A ladder of bounds on the lowest ¹A₁, ³B₂ and ¹B₂ levels of He₅⁸⁺ (twisted bow tie, R = 1.25 bohr)

Two electrons move in the continuum around fixed nuclei: the equilateral triangles He(1)–He(2)–He(3) and He(1)–He(4)–He(5), of side R, point in opposite directions from He(1), in perpendicular planes, where R = 1.25. In atomic units Ĥ = h₁ + h₂ + 1/r₁₂, with h = −∇²/2 − 2/r_He(1) − 2/r_He(2) − 2/r_He(3) − 2/r_He(4) − 2/r_He(5). Energies omit the nuclear repulsion, 6·4/1.25 + 4·4/2.3385 ≈ 26.042. The point group is D2d, with He(1) at (0, 0, 0) and He(2) at (0.44, −0.44, 1.08) and the others placed by symmetry. In each of the sectors ¹A₁ (totally symmetric), ³B₂ (transforming like z) and ¹B₂, the levels are E₀ ≤ E₁ ≤ …, with each multiplet counted once. Enclose E₀.

Bounds are rounded outwards (lower ones and ρ down, upper ones up). Percentage gaps come from the printed numbers.

The simplest bound unites the centres. With the hydrogen-like g_A = −∇²/2 − 10/r_A, h = (1/5)g_He(1) + (1/5)g_He(2) + (1/5)g_He(3) + (1/5)g_He(4) + (1/5)g_He(5), so dropping the repulsion and filling each g's shells gives at least −100 for singlets (1s²) and −62.5 for triplets (1s 2s). The states of h below −2.27 are counted by the eigenvalues above 1 of its Birman–Schwinger kernel. Expanding that in 1925 Sturmians, with a bound on the rest, shows that eigenvalue number 28 is at most 0.985, so there are only 27: 6×a₁ + 6×b₂ + 6×e + 2×b₁ + a₂. Gaussian orbitals |i⟩ approximate those, and a₁ + b₂ more allow for correlation. Bounds on their residuals prove h ≥ Σ eᵢ|i⟩⟨i| − 2.27(1 − P), where P projects on all 29. These are the main ones used below, with their radius about the centre of charge, their mean inverse distance from each kind of centre (which shows where they sit) and their e:

orbital | √⟨r²⟩ | ⟨1/r_He(1)⟩ | ⟨1/r_He(2)⟩ | e
1a₁ | 0.858 | 1.91 | 0.87 | −8.545
1b₂ | 1.26 | 0.92 | 1.02 | −7.342
2a₁ | 1.31 | 1.42 | 0.94 | −6.162
3a₁ | 1.7 | 0.81 | 0.60 | −4.247
2b₂ | 1.9 | 0.78 | 0.65 | −3.902
3b₂ | 1.8 | 0.66 | 0.61 | −3.839

¹A₁ has 7·8/2 (a₁⊗a₁) + 7·8/2 (b₂⊗b₂) + 6·7/2 (e⊗e) + 2·3/2 (b₁⊗b₁) + 1·2/2 (a₂⊗a₂) = 81 configurations. ³B₂ has 7·7 (a₁⊗b₂) + 6·5/2 (e⊗e) + 2·1 (b₁⊗a₂) = 66 configurations. ¹B₂ has 7·7 (a₁⊗b₂) + 6·7/2 (e⊗e) + 2·1 (b₁⊗a₂) = 72 configurations. Without repulsion a configuration has its bare energy, the sum of its e. A state with an electron outside P is only known to lie above −8.545 − 2.27 = −10.815, a ceiling on every bound from these orbitals. Bazley's projection restores part of the repulsion: by Cauchy–Schwarz, 1/r₁₂ is at least the operator that is (Q r₁₂ Q)⁻¹ on a set Q of configurations and 0 elsewhere, so that replacement lowers every level.

Alone in Q, a configuration is lifted by 1/⟨r₁₂⟩, which is less than its true ⟨1/r₁₂⟩, while the others stay at their bare energies. The lowest few are:

sector | configuration | bare | ⟨r₁₂⟩ | bare + 1/⟨r₁₂⟩ | ⟨1/r₁₂⟩
¹A₁ | (1a₁)² | −8.545 − 8.545 = −17.090 | 1.097 | −16.18 | 1.22
¹A₁ | 1a₁ 2a₁ | −8.545 − 6.162 = −14.707 | 1.351 | −13.97 | 1.17
¹A₁ | (1b₂)² | −7.342 − 7.342 = −14.684 | 1.606 | −14.06 | 0.894
¹A₁ | 1a₁ 3a₁ | −8.545 − 4.247 = −12.792 | 1.745 | −12.22 | 0.738
³B₂ | 1a₁ 1b₂ | −8.545 − 7.342 = −15.887 | 1.670 | −15.29 | 0.685
³B₂ | 1b₂ 2a₁ | −7.342 − 6.162 = −13.504 | 2.022 | −13.01 | 0.614
³B₂ | 1a₁ 2b₂ | −8.545 − 3.902 = −12.447 | 1.901 | −11.92 | 0.646
³B₂ | 1a₁ 3b₂ | −8.545 − 3.839 = −12.384 | 1.871 | −11.85 | 0.620
¹B₂ | 1a₁ 1b₂ | −8.545 − 7.342 = −15.887 | 1.148 | −15.02 | 1.11
¹B₂ | 1b₂ 2a₁ | −7.342 − 6.162 = −13.504 | 1.246 | −12.70 | 1.07
¹B₂ | 1a₁ 2b₂ | −8.545 − 3.902 = −12.447 | 1.865 | −11.91 | 0.779
¹B₂ | 1a₁ 3b₂ | −8.545 − 3.839 = −12.384 | 1.857 | −11.85 | 0.660

With Q made of all configurations of the lowest orbitals (32 s in all), each sector's first two levels are bounded as follows:

orbitals | size of Q in ¹A₁ | E₀ ≥ | E₁ ≥ | size of Q in ³B₂ | E₀ ≥ | E₁ ≥ | size of Q in ¹B₂ | E₀ ≥ | E₁ ≥
1 | 1 | −16.179 | −14.707 | 0 | −15.887 | −13.504 | 0 | −15.887 | −13.504
2 | 2 | −16.154 | −14.707 | 1 | −15.289 | −13.504 | 1 | −15.016 | −13.504
3 | 4 | −16.105 | −14.070 | 2 | −15.257 | −12.967 | 2 | −15.006 | −12.682
5 | 5 | −16.094 | −14.066 | 2 | −15.257 | −12.967 | 3 | −14.989 | −12.676
8 | 10 | −16.078 | −14.059 | 4 | −15.254 | −12.967 | 6 | −14.975 | −12.666
11 | 16 | −16.074 | −14.042 | 10 | −15.242 | −12.937 | 12 | −14.944 | −12.660
17 | 31 | −16.067 | −14.035 | 22 | −15.240 | −12.930 | 26 | −14.938 | −12.633
27 | 67 | −16.060 | −14.026 | 53 | −15.236 | −12.921 | 59 | −14.925 | −12.623
28 | 74 | −16.051 | −14.019 | 59 | −15.236 | −12.919 | 65 | −14.924 | −12.622
29 | 81 | −16.048 | −14.014 | 66 | −15.234 | −12.913 | 72 | −14.917 | −12.614

For a normalized ψ of K symmetrized correlated Gaussians, λ = ⟨Ĥ⟩ is an upper bound and r = (Ĥ − λ)ψ is the residual. If λ < ρ ≤ E₁, then (Ĥ − E₀)(Ĥ − ρ) ≥ 0, which gives Temple's E₀ ≥ λ − ‖r‖²/(ρ − λ). Even with half its kinetic energy, h is certified to stay above −11.3. So with T the electrons' kinetic energy and any s > 0, Ĥ + c ≥ (T + s)/2 for c = 22.6 + s/2. Dividing the product by Ĥ + c discounts the residual's short wavelengths, and gives the weighted bound E₀ ≥ λ − μ(ρ + c)/(ρ − λ) for a certified μ ≥ 2⟨r|(T + s)⁻¹|r⟩. Both norms are rounded up far enough to cover the rounding of λ.

¹A₁ has ρ = −14.014, s = 5 and c = 25.1:

K | λ | ‖r‖² | μ | Temple's bound | weighted bound | seconds
2 | −15.743 | 11.3 | 0.412 | −22.28 | −18.385 | 0.2
4 | −15.898 | 8.18 | 0.142 | −20.24 | −16.734 | 0.4
8 | −15.955 | 5.59 | 0.0522 | −18.84 | −16.254 | 0.8
16 | −15.9751 | 3.41 | 0.0136 | −17.72 | −16.0520 | 1.9
32 | −15.9800 | 1.59 | 0.00211 | −16.789 | −15.9919 | 5.9
64 | −15.98080 | 0.678 | 0.000244 | −16.326 | −15.98218 | 22
128 | −15.980889 | 0.299 | 3.19×10⁻⁵ | −16.133 | −15.981069 | 86

In the last row ρ − λ = 1.966889, so the weighted bound subtracts 3.19×10⁻⁵·11.086/1.966889 ≤ 0.000180.

³B₂ has ρ = −12.913, s = 5 and c = 25.1:

K | λ | ‖r‖² | μ | Temple's bound | weighted bound | seconds
2 | −14.970 | 11.7 | 0.437 | −20.66 | −17.560 | 0.2
4 | −15.145 | 8.54 | 0.134 | −18.98 | −15.877 | 0.4
8 | −15.195 | 4.72 | 0.0367 | −17.27 | −15.391 | 0.8
16 | −15.2096 | 2.59 | 0.00649 | −16.34 | −15.2441 | 2.0
32 | −15.21217 | 1.21 | 0.00121 | −15.739 | −15.21859 | 5.9
64 | −15.212645 | 0.517 | 0.000140 | −15.438 | −15.213387 | 22
128 | −15.212692 | 0.199 | 2.13×10⁻⁵ | −15.2993 | −15.212805 | 87

In the last row ρ − λ = 2.299692, so the weighted bound subtracts 2.13×10⁻⁵·12.187/2.299692 ≤ 0.000113.

¹B₂ has ρ = −12.614, s = 5 and c = 25.1:

K | λ | ‖r‖² | μ | Temple's bound | weighted bound | seconds
2 | −14.562 | 12.4 | 0.489 | −20.93 | −17.697 | 0.2
4 | −14.762 | 9.43 | 0.160 | −19.16 | −15.693 | 0.4
8 | −14.815 | 5.76 | 0.0542 | −17.44 | −15.123 | 0.9
16 | −14.8375 | 3.70 | 0.0144 | −16.51 | −14.9184 | 2.1
32 | −14.8426 | 1.60 | 0.00255 | −15.561 | −14.8569 | 6.3
64 | −14.84362 | 0.791 | 0.000311 | −15.199 | −14.84537 | 22
128 | −14.843733 | 0.297 | 4.63×10⁻⁵ | −14.977 | −14.843993 | 82

In the last row ρ − λ = 2.229733, so the weighted bound subtracts 4.63×10⁻⁵·12.486/2.229733 ≤ 0.000260.

Here are the lower bounds together. In brackets is each one's gap to the best upper bound, relative to the ionization energy (the ion's ground energy, from a separate trial function, less this level's upper bound: −8.540 + 15.980 = 7.440 for ¹A₁, −8.540 + 15.212 = 6.672 for ³B₂, −8.540 + 14.843 = 6.303 for ¹B₂).

method | ¹A₁ | ³B₂ | ¹B₂
united centres | −100 (1129%) | −62.5 (709%) | −100 (1351%)
bare | −17.090 (15%) | −15.887 (10%) | −15.887 (17%)
Bazley, one configuration | −16.179 (2.7%) | −15.289 (1.1%) | −15.016 (2.7%)
Bazley, 29 orbitals | −16.048 (0.90%) | −15.234 (0.32%) | −14.917 (1.2%)
Temple | −16.133 (2.0%) | −15.2993 (1.3%) | −14.977 (2.1%)
weighted | −15.981069 (0.0024%) | −15.212805 (0.0017%) | −14.843993 (0.0041%)
E₀ ∈ | [−15.981069, −15.980889] | [−15.212805, −15.212692] | [−14.843993, −14.843733]

³B₂ − ¹A₁ is in [0.768084, 0.768377], and the first row whose bound on ³B₂ proves that order is "bare". ¹B₂ − ¹A₁ is in [1.136896, 1.137336], and the first row whose bound on ¹B₂ proves that order is "bare". Adding at least 26.041 for the centres puts ¹A₁ above 10.059, at least 14.059 above separated ground-state He⁺ + He⁺ + He²⁺ + He²⁺ + He²⁺ (−2 − 2 = −4). Adding at least 26.041 for the centres puts ³B₂ above 10.828, at least 14.828 above separated ground-state He⁺ + He⁺ + He²⁺ + He²⁺ + He²⁺. The lowest triplet is ³B₂, as the same methods give ³A₁ ≥ −13.994, ³E ≥ −13.985, ³A₂ ≥ −11.741 and at least −11.714 in every other sector. The last trial functions have these means, which are not bounds (Σ runs over the electrons, and equivalent centres are averaged):

state | kinetic energy | r₁₂ | 1/r₁₂ | Σ1/r_He(1) | Σ1/r_He(2)
¹A₁ | 3.979 | 1.30 | 0.991 | 3.387 | 1.772
³B₂ | 4.676 | 1.76 | 0.642 | 2.672 | 1.898
¹B₂ | 4.775 | 1.27 | 0.965 | 2.871 | 1.855